Counting the levels of a Song–Lin-type potential for bottom–charm mesons

In the continuum in three dimensions, H = −0.4∇² + V(r), in GeV and GeV⁻¹, for a reduced mass of 1.25, with V(r) = −0.6/√r + 0.5√r. For E = 1.5, 1.3 and 1, limit the number N(ℓ) of levels below E with angular momentum ℓ, and the total Σ(2ℓ + 1)N(ℓ).

Limits and their constants are rounded outwards to the digits shown (lower ones down, upper ones up), before being turned into whole counts. The tables' limits and the percentages come from the printed numbers.

In t = ln r, N(ℓ) counts the levels of −d²/dt² − q below −λ², where λ = ℓ + ½ and q = r²(E − V)/0.4. At E = 1.5, q = 0.25(6r^(3/2) + 15r² − 5r^(5/2)), which peaks at r ≈ 7.1 and vanishes at 11.3. As q ≤ 49.52 ≤ 7.5², only ℓ ≤ 6 can count (Hardy). Each nodal interval needs its own share of ∫q₊^p dt, where q₊ = max(q, 0) (Bargmann for p = 1, otherwise Glaser–Martin–Grosse–Thirring):
∫q₊ dt ≈ 62.787, times 1/2, gives N ≤ 31.40/λ
∫q₊² dt ≈ 2098.7, times 3/16, gives N ≤ 393.6/λ³
∫q₊⁴ dt ≈ 3553600, times 945/8192, gives N ≤ 410000/λ⁷
∫√q₊ dt ≈ 13.782, times 2/π, gives N ≤ 8.78, as V is monotonic (Calogero–Cohn)
Solvable wells in t, with y ∝ r^b, give both limits. Morse's c + A(2y − y²) has ⌈(√A − √(λ² − c))/|b| − ½⌉ levels. A negative count means none. Interval arithmetic proves:
(a) Aimed at ℓ = 0, y = (r/7.1)^(3/2) allows q ≥ −1.14 + 48(2y − y²), so N ≥ ⌈4.118 − 2√(λ² + 1.14)/3⌉.
(b) Aimed at ℓ = 0, y = (r/7.1)^(5/4) allows q ≤ 50(2y − y²), so N ≤ ⌈5.157 − 4λ/5⌉.
The table has the three integral limits that depend on λ, which are to be rounded down, and the lettered ones, which are to be rounded up. Then come the range that all the limits prove, Calogero and Cohn's included, and the true N from a validated node count.
ℓ | p=1 | p=2 | p=4 | (a) | (b) | proved | N
0 | 62.8 | 3150 | 52500000 | 3.33 | 4.76 | 4–5 | 4
1 | 20.94 | 117 | 24000 | 2.89 | 3.96 | 3–4 | 3
2 | 12.6 | 25.2 | 672 | 2.30 | 3.16 | 3–4 | 3
3 | 8.98 | 9.19 | 63.8 | 1.67 | 2.36 | 2–3 | 2
4 | 6.98 | 4.32 | 10.98 | 1.03 | 1.56 | 2 | 2
5 | 5.71 | 2.37 | 2.70 | 0.38 | 0.76 | 1 | 1
6 | 4.84 | 1.44 | 0.84 | −0.28 | −0.04 | 0 | 0
The total, 71, is bracketed by 4 + 9 + 15 + 14 + 18 + 11 = 71 and 5 + 12 + 20 + 21 + 18 + 11 = 87. For ℓ ≤ 6, Bargmann alone allows 399, and all the integrals 186. Numerically, as λ rises from ½, N drops at λ ≈ 1.49, 3.12, 4.71 and 6.27. These have Σλ ≈ 15.59 and Σλ³ ≈ 384.7, which are 50% and 98% of their Lieb–Thirring limits, 31.40 and 393.6.

At E = 1.3, q = 0.25(6r^(3/2) + 13r² − 5r^(5/2)), which peaks at r ≈ 5.7 and vanishes at 9.00. As q ≤ 29.05 ≤ 5.5², only ℓ ≤ 4 can count. The integrals are about 37.125, 727.37, 423660 and 10.655, so N ≤ 18.57/λ, 136.4/λ³, 48880/λ⁷ and 6.79.
(a) Aimed at ℓ = 0, y = (r/5.7)^(3/2) allows q ≥ −1.17 + 30(2y − y²), so N ≥ ⌈3.151 − 2√(λ² + 1.17)/3⌉.
(b) Aimed at ℓ = 0, y = (r/5.7)^(5/4) allows q ≤ 0.05 + 29(2y − y²), so N ≤ ⌈3.809 − 4√(λ² − 0.05)/5⌉.
ℓ | p=1 | p=2 | p=4 | (a) | (b) | proved | N
0 | 37.2 | 1100 | 6260000 | 2.35 | 3.46 | 3–4 | 3
1 | 12.4 | 40.5 | 2870 | 1.91 | 2.63 | 2–3 | 2
2 | 7.43 | 8.73 | 80.1 | 1.33 | 1.82 | 2 | 2
3 | 5.31 | 3.19 | 7.60 | 0.70 | 1.02 | 1–2 | 1
4 | 4.13 | 1.50 | 1.31 | 0.06 | 0.22 | 1 | 1
The total, 35, is bracketed by 3 + 6 + 10 + 7 + 9 = 35 and 4 + 9 + 10 + 14 + 9 = 46.

At E = 1, q = 1.5r^(3/2) + 2.5r² − 1.25r^(5/2), which peaks at r ≈ 3.9 and vanishes at 6.17. As q ≤ 12.04 ≤ 3.5², only ℓ ≤ 2 can count. The integrals are about 15.632, 126.71, 12659 and 6.9849, so N ≤ 7.816/λ, 23.76/λ³, 1461/λ⁷ and 4.45.
(a) Aimed at ℓ = 0, y = (r/3.9)^(3/2) allows q ≥ −0.29 + 12(2y − y²), so N ≥ ⌈1.809 − 2√(λ² + 0.29)/3⌉.
(b) Aimed at ℓ = 0, y = (r/3.9)^(5/4) allows q ≤ 0.04 + 12(2y − y²), so N ≤ ⌈2.272 − 4√(λ² − 0.04)/5⌉.
ℓ | p=1 | p=2 | p=4 | (a) | (b) | proved | N
0 | 15.7 | 191 | 188000 | 1.31 | 1.91 | 2 | 2
1 | 5.22 | 7.04 | 85.6 | 0.74 | 1.09 | 1–2 | 1
2 | 3.13 | 1.53 | 2.40 | 0.10 | 0.28 | 1 | 1
The total, 10, is bracketed by 2 + 3 + 5 = 10 and 2 + 6 + 5 = 13.